Building Bazley's bound for ¹A₁, ³A₁ and ³T₂ in BeH₄⁶⁺ (centred tetrahedron, R = 1.5 bohr)

Two electrons move in the continuum around fixed nuclei: H(1), H(2), H(3) and H(4) form a regular tetrahedron, at a distance R from Be at its centre, where R = 1.5. In atomic units Ĥ = h₁ + h₂ + 1/r₁₂, with h = −∇²/2 − 4/r_Be − 1/r_H(1) − 1/r_H(2) − 1/r_H(3) − 1/r_H(4). Energies omit the nuclear repulsion, 4·4/1.5 + 6·1/2.45 ≈ 13.116. The point group is Td, with Be at (0, 0, 0) and H(1) at (0.87, 0.87, 0.87) and the others placed by symmetry. In each of the sectors ¹A₁ (totally symmetric), ³A₁ and ³T₂ (transforming like z), the levels are E₀ ≤ E₁ ≤ …, with each multiplet counted once. Which configurations carry the lower bound on E₀?

Bounds are rounded outwards (lower ones down, upper ones up). Gaps and percentages come from the printed numbers.

The states of h below −2.35 are counted by the eigenvalues above 1 of its Birman–Schwinger kernel. Expanding that in 1425 Sturmians, with a bound on the rest, shows that eigenvalue number 15 is at most 0.955, so there are only 14: 3×a₁ + 3×t₂ + e. Gaussian orbitals |i⟩ approximate those, and 2×a₁ + 3×t₂ + e more, marked °, allow for correlation. Bounds on their residuals prove h ≥ Σ eᵢ|i⟩⟨i| − 2.35(1 − P), where P projects on all 27. These are the main ones used below, with their radius about the centre of charge, their mean inverse distance from each kind of centre (which shows where they sit) and their e:

orbital | √⟨r²⟩ | ⟨1/r_Be⟩ | ⟨1/r_H(1)⟩ | e
1a₁ | 0.433 | 4.00 | 0.67 | −10.668
1t₂ | 1.23 | 1.06 | 0.68 | −4.624
2a₁ | 1.42 | 1.13 | 0.67 | −4.546
2t₂ | 1.75 | 0.71 | 0.65 | −3.117
3t₂ | 2.3 | 0.66 | 0.47 | −2.565
3a₁ | 2.5 | 0.71 | 0.46 | −2.462
5t₂° | 1.7 | 1.53 | 0.63 | −0.793
6t₂° | 1.3 | 1.17 | 0.89 | −0.468
5a₁° | 1.5 | 3.77 | 0.61 | −0.250

Without repulsion a configuration has its bare energy, the sum of its e. A state with an electron outside P is only known to lie above −10.668 − 2.35 = −13.018, a ceiling on every bound from these orbitals. Bazley's projection restores part of the repulsion: by Cauchy–Schwarz, 1/r₁₂ is at least the operator that is (Q r₁₂ Q)⁻¹ on a set Q of configurations and 0 elsewhere, so that replacement lowers every level. A bound is set either by an eigenvalue of the matrix inside Q or by something left outside. Q starts from the lowest configuration. Each later step adds the lowest one outside if that holds the bound down, and otherwise the one that gains most at that step. The first few give a certificate: with their bare energies D on a diagonal and a rounded matrix M ≥ Q r₁₂ Q, completing squares in D + M⁻¹ − x leaves as many negative ones as there are eigenvalues below x. That is done with the exact M⁻¹ and shown rounded, without terms under 0.0005, and rounding M and x can leave it a little below the table's row for the same configurations. The conclusions use each table's last row, and not these short certificates.

¹A₁ has 5·6/2 (a₁⊗a₁) + 6·7/2 (t₂⊗t₂) + 2·3/2 (e⊗e) = 39 configurations. From above, 64 correlated Gaussians give −18.9898, which leaves 2.3462 to recover from bare (1a₁)².

added to Q | its bare energy | bound set by | E₀ ≥ | recovered
(1a₁)² | −10.668 − 10.668 = −21.336 | Q's matrix | −19.508 | 77.9%
1a₁ 2a₁ | −10.668 − 4.546 = −15.214 | Q's matrix | −19.444 | 80.6%
1a₁ 5a₁° | −10.668 − 0.250 = −10.918 | Q's matrix | −19.384 | 83.2%
1a₁ 3a₁ | −10.668 − 2.462 = −13.130 | Q's matrix | −19.307 | 86.5%
1t₂ 5t₂° | −4.624 − 0.793 = −5.417 | Q's matrix | −19.300 | 86.8%
2a₁ 5a₁° | −4.546 − 0.250 = −4.796 | Q's matrix | −19.294 | 87.0%
(5a₁°)² | −0.250 − 0.250 = −0.500 | Q's matrix | −19.289 | 87.2%
all 39 |  | Q's matrix | −19.204 | 90.9%

For the first three, with x = −19.39:

rows of M | rows of M⁻¹, to four decimals | diagonal of D + M⁻¹ − x
0.548  −0.173  −0.116 | 1.9707  0.2888  0.2584 | 0.0247
−0.173  1.372  −0.214 | 0.2888  0.7935  0.1809 | 4.9695
−0.116  −0.214  1.124 | 0.2584  0.1809  0.9508 | 9.4228

The quadratic form is about 9.423(v₃ + 0.027v₁ + 0.019v₂)² + 4.966(v₂ + 0.057v₁)² + 0.0014v₁². Outside Q nothing is below 1a₁ 3a₁ at −13.130, so E₀ ≥ −19.39, against the table's −19.384.

³A₁ has 5·4/2 (a₁⊗a₁) + 6·5/2 (t₂⊗t₂) + 2·1/2 (e⊗e) = 26 configurations. From above, 64 correlated Gaussians give −14.4210, which leaves 0.7930 to recover from bare 1a₁ 2a₁.

added to Q | its bare energy | bound set by | E₀ ≥ | recovered
1a₁ 2a₁ | −10.668 − 4.546 = −15.214 | Q's matrix | −14.500 | 90.0%
1a₁ 3a₁ | −10.668 − 2.462 = −13.130 | Q's matrix | −14.475 | 93.2%
1a₁ 5a₁° | −10.668 − 0.250 = −10.918 | Q's matrix | −14.447 | 96.7%
1t₂ 5t₂° | −4.624 − 0.793 = −5.417 | Q's matrix | −14.441 | 97.5%
1t₂ 3t₂ | −4.624 − 2.565 = −7.189 | Q's matrix | −14.437 | 98.0%
1t₂ 6t₂° | −4.624 − 0.468 = −5.092 | Q's matrix | −14.434 | 98.4%
1t₂ 2t₂ | −4.624 − 3.117 = −7.741 | Q's matrix | −14.433 | 98.5%
all 26 |  | Q's matrix | −14.431 | 98.7%

For the first three, with x = −14.448:

rows of M | rows of M⁻¹, to four decimals | diagonal of D + M⁻¹ − x
1.400  −0.383  −0.185 | 0.7924  0.1812  0.2163 | 0.0264
−0.383  2.366  −0.579 | 0.1812  0.5227  0.2891 | 1.8407
−0.185  −0.579  1.163 | 0.2163  0.2891  1.0382 | 4.5682

The quadratic form is about 4.568(v₃ + 0.047v₁ + 0.063v₂)² + 1.822(v₂ + 0.092v₁)² + 0.0008v₁². Outside Q nothing is below the ceiling at −13.018, so E₀ ≥ −14.448, against the table's −14.447.

³T₂ has 5·6 (a₁⊗t₂) + 6·5/2 (t₂⊗t₂) + 6·2 (t₂⊗e) = 57 configurations. From above, 128 correlated Gaussians give −14.3876, which leaves 0.9044 to recover from bare 1a₁ 1t₂.

added to Q | its bare energy | bound set by | E₀ ≥ | recovered
1a₁ 1t₂ | −10.668 − 4.624 = −15.292 | Q's matrix | −14.489 | 88.8%
1a₁ 3t₂ | −10.668 − 2.565 = −13.233 | Q's matrix | −14.464 | 91.6%
1a₁ 5t₂° | −10.668 − 0.793 = −11.461 | Q's matrix | −14.450 | 93.1%
1t₂ 2a₁ | −4.624 − 4.546 = −9.170 | Q's matrix | −14.443 | 93.9%
1a₁ 2t₂ | −10.668 − 3.117 = −13.785 | Q's matrix | −14.437 | 94.5%
1a₁ 6t₂° | −10.668 − 0.468 = −11.136 | Q's matrix | −14.432 | 95.1%
2a₁ 5t₂° | −4.546 − 0.793 = −5.339 | Q's matrix | −14.430 | 95.3%
all 57 |  | Q's matrix | −14.401 | 98.5%

For the first three, with x = −14.452:

rows of M | rows of M⁻¹, to four decimals | diagonal of D + M⁻¹ − x
1.247  −0.339  −0.121 | 0.8609  0.1685  0.1361 | 0.0209
−0.339  2.168  −0.540 | 0.1685  0.5420  0.2183 | 1.7610
−0.121  −0.540  1.434 | 0.1361  0.2183  0.7910 | 3.7820

The quadratic form is about 3.782(v₃ + 0.036v₁ + 0.058v₂)² + 1.748(v₂ + 0.092v₁)² + 0.0013v₁². Outside Q nothing is below 1a₁ 2t₂ at −13.785, so E₀ ≥ −14.452, against the table's −14.450.

Taking out of the full Q every configuration with an orbital of one symmetry lowers the bounds by:

orbitals | ¹A₁ | ³A₁ | ³T₂
a₁ | 2.132 (to bare (1a₁)²) | 0.783 (to bare 1a₁ 2a₁) | 0.891 (to bare 1a₁ 1t₂)
t₂ | 0.071 | 0.016 | 0.891 (to bare 1a₁ 1t₂)
e | 0.001 | under 0.001 | 0.006

The full bounds took 15 s. In the vector that attains each (uncertified), the slack comes from the projected repulsion and from replacing h by e. Those two parts reach from the unrounded bound up to that vector's own true energy, and so need not add up to the gap to the Gaussians' upper bound. That gap is also given relative to the ionization energy (the ion's ground energy, from a separate trial function, less this level's upper bound: −10.667 + 18.989 = 8.322 for ¹A₁, −10.667 + 14.421 = 3.754 for ³A₁, −10.667 + 14.387 = 3.720 for ³T₂).

sector | leading weights | true − projected repulsion | ⟨h₁ + h₂⟩ − bare | gap
¹A₁ | (1a₁)² 0.989, 1a₁ 2a₁ 0.0065, 1a₁ 5a₁° 0.0017 | 2.2783 − 2.0532 = 0.2251 | 0.0110 | 0.2142 (2.6%)
³A₁ | 1a₁ 2a₁ 0.989, 1a₁ 3a₁ 0.0088, 1a₁ 5a₁° 0.0016 | 0.7643 − 0.7563 = 0.0080 | 0.0090 | 0.0100 (0.27%)
³T₂ | 1a₁ 1t₂ 0.980, 1a₁ 3t₂ 0.011, 1a₁ 2t₂ 0.0057 | 0.8582 − 0.8474 = 0.0108 | 0.0063 | 0.0134 (0.36%)